Gap of an XYZ ferromagnet at its factorizing field on the honeycomb bilayer

Spins ½ sit on the honeycomb bilayer (each site has 3 in-plane bonds and 1 interlayer bond). H sums a term h over the bonds: P + 3Q, where P projects on |↑↑⟩ − 2|↓↓⟩ and Q on the singlet. Bound the least nonzero level Δ in the limit of large tori.

All bounds are rounded outwards (lower ones down, upper ones up). The percentage width comes from the printed bounds.

In Pauli matrices, h = 1 − (19/20)XX′ − (11/20)YY′ − (1/2)ZZ′ − (3/20)(Z + Z′). The two uniform products of |↑⟩ ± (√2/2)|↓⟩ have zero energy, and overlap by 1/3 per site.

Upper bounds. Call one ground state's spin 0 and the orthogonal spin 1. Then h gives 01 the energy 19/10 and 11 the energy 1/5, with amplitude −11/10 for 01 ↔ 10 and −√2/5 for 01 ↔ 11. Waves of a few flips become orthogonal to both ground states on large tori. One flip spread evenly over all sites costs 4 × 4/5 = 16/5. The normalized uniform waves of one flip, two on in-plane bonds and two on interlayer bonds have the matrix [[16/5,−2√3/5,−2/5], [−2√3/5,58/5,0], [−2/5,0,58/5]], whose lowest level gives Δ ≤ 3.13. Bloch waves of all configurations within 1, 2, 3 moves of one flip (12, 54, 275 per cell, 0.1 s) give 3.13, 3.11, 3.10, and 97.9% of the best one's weight is on single flips. Allowing up to 4 moves gains nothing in the first 3 digits.

Lower bounds come from H² ≥ γH. In H², products of disjoint bonds are ≥ 0, and adjacent ones obey {h,h′} ≥ −c(h + h′), with c set by the worse parity sector of three spins:
on ↓↑↑, ↑↓↑, ↑↑↓, ↓↓↓: h + h′ = [[17,−15,0,−4], [−15,30,−15,0], [0,−15,17,−4], [−4,0,−4,16]]/10, {h,h′} = [[60,−255,241,−92], [−255,450,−255,120], [241,−255,60,−92], [−92,120,−92,128]]/100, c = 181/170
Also h ≤ h² ≤ 3h. So each bond is left with γ = 1 − 6 × 181/170 ≈ −5.4, which proves nothing.

Knabe's argument squares the star of bonds at each site, which counts each adjacent pair once and each h² twice. The star of 4 has gap ≥ 0.958 (a root of 100x⁴ − 1940x³ + 11833x² − 23394x + 13176). Then each bond is left with γ = 0.958 + 0.958 − 3 ≈ −1.1, which proves nothing.
The squares of bonds have gap ≥ 1.26 (a root of 25x³ − 350x² + 1182x − 984). Square each instead, correct the count of h², and pay c for the adjacent pairs left over. Then the weakest bonds, the in-plane ones, are left with γ = 1 × 1.26 − 4 × 181/170 ≈ −3.0, which proves nothing.

A semidefinite program instead splits H² − γH, sharing out its nearby products and each P and Q among clusters so that every cluster's operator is ≥ 0:
clusters added | shapes so far | unknown weights | Δ ≥ | seconds
three connected sites | 2 | 6 | fails (≈ −3.6) | 0.01
a site with its neighbours and all their mutual bonds | 3 | 12 | 0.684 | 0.04
loops of 4 and 6 sites | 5 | 24 | 1.54 | 0.1
all connected sets of 4 | 11 | 60 | 1.55 | 0.2
all connected sets of 5 | 25 | 236 | 1.95 | 0.4
two loops with a common bond, up to 7 sites | 26 | 250 | 2.08 | 0.6
Without the products of disjoint bonds, the last row would give 0.684.

So 2.08 ≤ Δ ≤ 3.10, a width of 33% of the upper bound.